Free energy of a spin-2 Heisenberg cluster of five sites

Quantum spins a, b, c, d, e of size 2 have H = ΣJ S·S′ = 2 (a·e + b·c) + b·d + c·d + d·e. With ħ and Boltzmann's constant 1, bound F = −T ln Z at T = 8.

Bounds are rounded outwards (lower ones down, upper ones up), and the gaps between them come from the printed numbers.

There are 5⁵ = 3125 states. With X = S(S + 1) = 6, the means mₙ of Hⁿ over them are m₁ = 0, m₂ = ΣJ²XX′/3 = (2×4×6² + 3×6²)/3 = 132 and, with one triangle, bcd, m₃ = (2/3)ΣΠ(JX) − ΣJ³XX′/6 = (2/3)(432) − 684/6 = 174. Exact integer traces give the next ones as 44280, 158094, 20886000, 623694078/5.

Adding angular momenta, 2 a·e ≥ −12, 2 b·c ≥ −12 and d·(b + c + e) ≥ −14, so H ≥ −38. Parallel spins give the ceiling 28.

Z/3125 is the mean over the spectrum of φ(x) = exp(−(1/8)x), whose derivatives alternate in sign. A Gauss, Radau or Lobatto rule replaces the spectrum by a few weighted nodes with the same first K moments. It fixes none, one or both of those two ends as nodes, and the others are the roots of an orthogonal polynomial. By Hermite's remainder it overestimates Z if it has a node at −38, and otherwise underestimates it.
K = 2: Radau gives (33/394) φ(−38) + (361/394) φ(66/19) ≈ 9.6809 + 0.5935, so F ≥ −83.015.
   Radau gives (196/229) φ(−33/7) + (33/229) φ(28) ≈ 1.5429 + 0.0044, so F ≤ −67.869.
K = 3: Lobatto gives 0.036265 φ(−38) + 0.8650 φ(−747/466) + 0.09874 φ(28) ≈ 4.1917 + 1.0569 + 0.0030, so F ≥ −77.646.
   Gauss, from the roots of 22x² − 29x − 2904, gives 0.52864 φ(−10.849) + 0.4714 φ(12.17) ≈ 2.0517 + 0.1030, so F ≤ −70.518.
K = 4: Radau, from the roots of 14983x² − 104068x − 1684863, gives 0.01225 φ(−38) + 0.6267 φ(−7.686) + 0.3610 φ(14.63) ≈ 1.416 + 1.638 + 0.058, so F ≥ −73.460.
   Radau, from the roots of 398x² + 3130x − 35307, gives 0.357696 φ(−14.1387) + 0.5950 φ(6.274) + 0.04729 φ(28) ≈ 2.0944 + 0.2716 + 0.0014, so F ≤ −71.271.
K = 5: Lobatto, from the roots of x² + 2.873x − 96.71, gives 0.005321 φ(−38) + 0.45196 φ(−11.375) + 0.5053 φ(8.502) + 0.03738 φ(28) ≈ 0.615 + 1.873 + 0.175 + 0.001, so F ≥ −72.217.
   Gauss, from the roots of x³ − 2.88271x² − 331.655x + 206.518, gives 0.221606 φ(−17.1536) + 0.60183 φ(0.62007) + 0.17656 φ(19.416) ≈ 1.891 + 0.557 + 0.016, so F ≤ −71.591.
K = 6: Radau, from the roots of x³ − 9.27974x² − 287.223x + 925.874, gives 0.0022160 φ(−38) + 0.30224 φ(−14.647) + 0.56088 φ(3.0243) + 0.13466 φ(20.902) ≈ 0.256 + 1.886 + 0.384 + 0.010, so F ≥ −71.823.
   Radau, from the roots of x³ + 9.700383x² − 232.6971x − 909.7417, gives 0.1435 φ(−19.31) + 0.530279 φ(−3.57334) + 0.30162 φ(13.184) + 0.02461 φ(28) ≈ 1.60373 + 0.82888 + 0.05804 + 0.00074, so F ≤ −71.680.

Twenty traces took 4 s. Gaps are relative to −T ln 3125 − F, which is 7.33 at the last row's midpoint, and K = 11 is skipped.
K | F ≥ | F ≤ | gap
6 | −71.823 | −71.680 | 2.0%
7 | −71.734 | −71.703 | 0.42%
8 | −71.7151 | −71.7093 | 0.079%
9 | −71.71141 | −71.71045 | 0.013%
10 | −71.71082 | −71.71065 | 0.0023%
12 | −71.7106970 | −71.7106939 | 4.2×10⁻⁵%
For the lower bound at K = 6, the bond-by-bond floor −42 gives −71.857, and the floor −28.03 from a certified diagonalization gives −71.755.

The susceptibility has χT = tr M²e^(−H/T)/Z, with M = ΣSᶻ. The same rules bound that trace, on the spectrum weighted by M², and it is divided by the opposite bound on Z. The mean of M² over all states is ΣX/3 = 10, that of M²H is (2/9)ΣJXX′ = 56, and higher powers of H give 1564, 111436/5, 626916, 60927084/5. With K = 12:
T | F ≥ | F ≤ | χT ≥ | χT ≤
32 | −259.535 | −259.534 | 8.375 | 8.376
16 | −132.697 | −132.696 | 7.014 | 7.015
8 | −71.711 | −71.710 | 5.030 | 5.031
4 | −44.500 | −44.496 | 3.043 | 3.050
2 | −34.35 | −33.73 | 1.33 | 3.16